Landau levels with both Rashba and Dresselhaus coupling

An electron in the continuum plane has H = ½π² + (σ_xπ_y − σ_yπ_x) + ½(σ_xπ_x − σ_yπ_y), with π = p + ½(−y, x) for a field B = 1, Pauli matrices σ and ħ = m = e = 1. With n the Landau index, the parity (−1)ⁿσ_z is conserved. Enclose E, the lowest Landau level of parity −1.

Bounds, including intermediate ones, are rounded outwards (lower ones down, upper ones up). Relative gaps and percentages come from the printed numbers.

The state (n, σ_z) has energy (n + ½). The Rashba term joins (n, ↑) to (n + 1, ↓), with the squared element 2·1·1²(n + 1) = 2(n + 1). The Dresselhaus term joins (n, ↓) to (n + 1, ↑), with ½(n + 1). The sector is a chain with energies aᵢ and bonds bᵢ from i to i + 1:
i | n, spin | aᵢ | bᵢ²
0 | 0, ↓ | 0.5 | 0.5
1 | 1, ↑ | 1.5 | 4
2 | 2, ↓ | 2.5 | 1.5
3 | 3, ↑ | 3.5 | 8
4 | 4, ↓ | 4.5 | 2.5
5 | 5, ↑ | 5.5 | 12
6 | 6, ↓ | 6.5 | 3.5
7 | 7, ↑ | 7.5 | 16
8 | 8, ↓ | 8.5 | 4.5
9 | 9, ↑ | 9.5 | 20
10 | 10, ↓ | 10.5 | 5.5
11 | 11, ↑ | 11.5 | 24

Completing the square on the lowering operator leaves 0.5 − 2 = −1.5 for ↑ and 0.5 − 0.5 = 0 for ↓, so H ≥ −1.5.

Cutting the chain gives upper bounds. For lower bounds, Cauchy–Schwarz trades each bond b of the tail for shifts −w and −b²/w of its two sites. If the tail then stays above ε, there are at most as many levels below ε as negative pivots dᵢ = aᵢ − ε − bᵢ²/dᵢ₊₁.

Keep 5 sites, with w alternating between 0.62 and 2 from b₄ on. Site 5 becomes 5.5 − 2 − 2.5/0.62 ≥ −0.533, and site 6 becomes 6.5 − 0.62 − 12/2 ≥ −0.120. Every two sites these rise by 0.39 and 0. At ε = −0.595:
  d₄ = 5.095 − 0.62 ≈ 4.475
  d₃ = 4.095 − 8/4.475 ≈ 2.3073
  d₂ = 3.095 − 1.5/2.3073 ≈ 2.44489
  d₁ = 2.095 − 4/2.44489 ≈ 0.45893
  d₀ = 1.095 − 0.5/0.45893 ≈ 0.0055
With no negative pivots, E ≥ −0.595. The plain cut at ε = −0.577 has
  d₄ = 5.077
  d₃ = 4.077 − 8/5.077 ≈ 2.5013
  d₂ = 3.077 − 1.5/2.5013 ≈ 2.4773
  d₁ = 2.077 − 4/2.4773 ≈ 0.46234
  d₀ = 1.077 − 0.5/0.46234 ≈ −0.0045
With one negative pivot, E ≤ −0.577.

Keep 10 sites, with w alternating between 2 and 0.55 from b₉ on. Site 10 becomes 10.5 − 0.55 − 20/2 ≥ −0.0500000, and site 11 becomes 11.5 − 2 − 5.5/0.55 ≥ −0.5000000. Every two sites these rise by 0 and 0.18. At ε = −0.5929855:
  d₉ = 10.0929855 − 2 ≈ 8.0929855
  d₈ = 9.0929855 − 4.5/8.0929855 ≈ 8.5369484
  d₇ = 8.0929855 − 16/8.5369484 ≈ 6.2187795
  d₆ = 7.0929855 − 3.5/6.2187795 ≈ 6.5301741
  d₅ = 6.0929855 − 12/6.5301741 ≈ 4.25536221
  d₄ = 5.0929855 − 2.5/4.25536221 ≈ 4.505491445
  d₃ = 4.0929855 − 8/4.505491445 ≈ 2.317374538
  d₂ = 3.0929855 − 1.5/2.317374538 ≈ 2.445701267
  d₁ = 2.0929855 − 4/2.445701267 ≈ 0.457462775
  d₀ = 1.0929855 − 0.5/0.457462775 ≈ 0.00000039
With no negative pivots, E ≥ −0.5929855. The plain cut at ε = −0.5929828 has
  d₉ = 10.0929828
  d₈ = 9.0929828 − 4.5/10.0929828 ≈ 8.64712848
  d₇ = 8.0929828 − 16/8.64712848 ≈ 6.24265757
  d₆ = 7.0929828 − 3.5/6.24265757 ≈ 6.532324144
  d₅ = 6.0929828 − 12/6.532324144 ≈ 4.25596435
  d₄ = 5.0929828 − 2.5/4.25596435 ≈ 4.50557186
  d₃ = 4.0929828 − 8/4.50557186 ≈ 2.31740353
  d₂ = 3.0929828 − 1.5/2.31740353 ≈ 2.445706665
  d₁ = 2.0929828 − 4/2.445706665 ≈ 0.457463685
  d₀ = 1.0929828 − 0.5/0.457463685 ≈ −0.00000013
With one negative pivot, E ≤ −0.5929828.

In exact arithmetic, with gaps relative to the cyclotron energy 1:
sites | first w | lower | upper | relative gap | seconds
1 | 1.4 | −1.0 | 0.6 | 1.6 | 0.02
2 | 2 | −0.87 | 0.14 | 1.0 | 0.03
3 | 0.71 | −0.62 | −0.41 | 0.21 | 0.03
4 | 2 | −0.62 | −0.51 | 0.11 | 0.03
5 | 0.62 | −0.595 | −0.577 | 0.018 | 0.03
6 | 2 | −0.5938 | −0.5877 | 0.0061 | 0.03
8 | 2 | −0.59300 | −0.59283 | 1.7e-4 | 0.03
10 | 2 | −0.5929855 | −0.5929828 | 2.7e-6 | 0.03
12 | 2 | −0.592985261 | −0.592985234 | 2.7e-8 | 0.04

The eigenstate's weights on sites 0 to 9 are about 0.1773, 0.4235, 0.2832, 0.0791, 0.0312, 0.0043, 0.0012, 1.1e-4, 2.4e-5 and 1.6e-6 (uncertified). They give ⟨σ_z⟩ ≈ 0.014. Second-order perturbation theory from site 0 gives 0.5 − 0.5/1 ≈ 0.000, which is above the best upper bound by 59% of 1.

The first three levels of each parity:
parity | level | lower | upper
+1 | 1 | −0.73886 | −0.73885
+1 | 2 | 0.18344 | 0.18345
+1 | 3 | 1.37621 | 1.37622
−1 | 1 | −0.59299 | −0.59298
−1 | 2 | 0.43213 | 0.43214
−1 | 3 | 1.01320 | 1.01321
The ground level has parity +1, and the first gap lies between 0.14586 and 0.14588.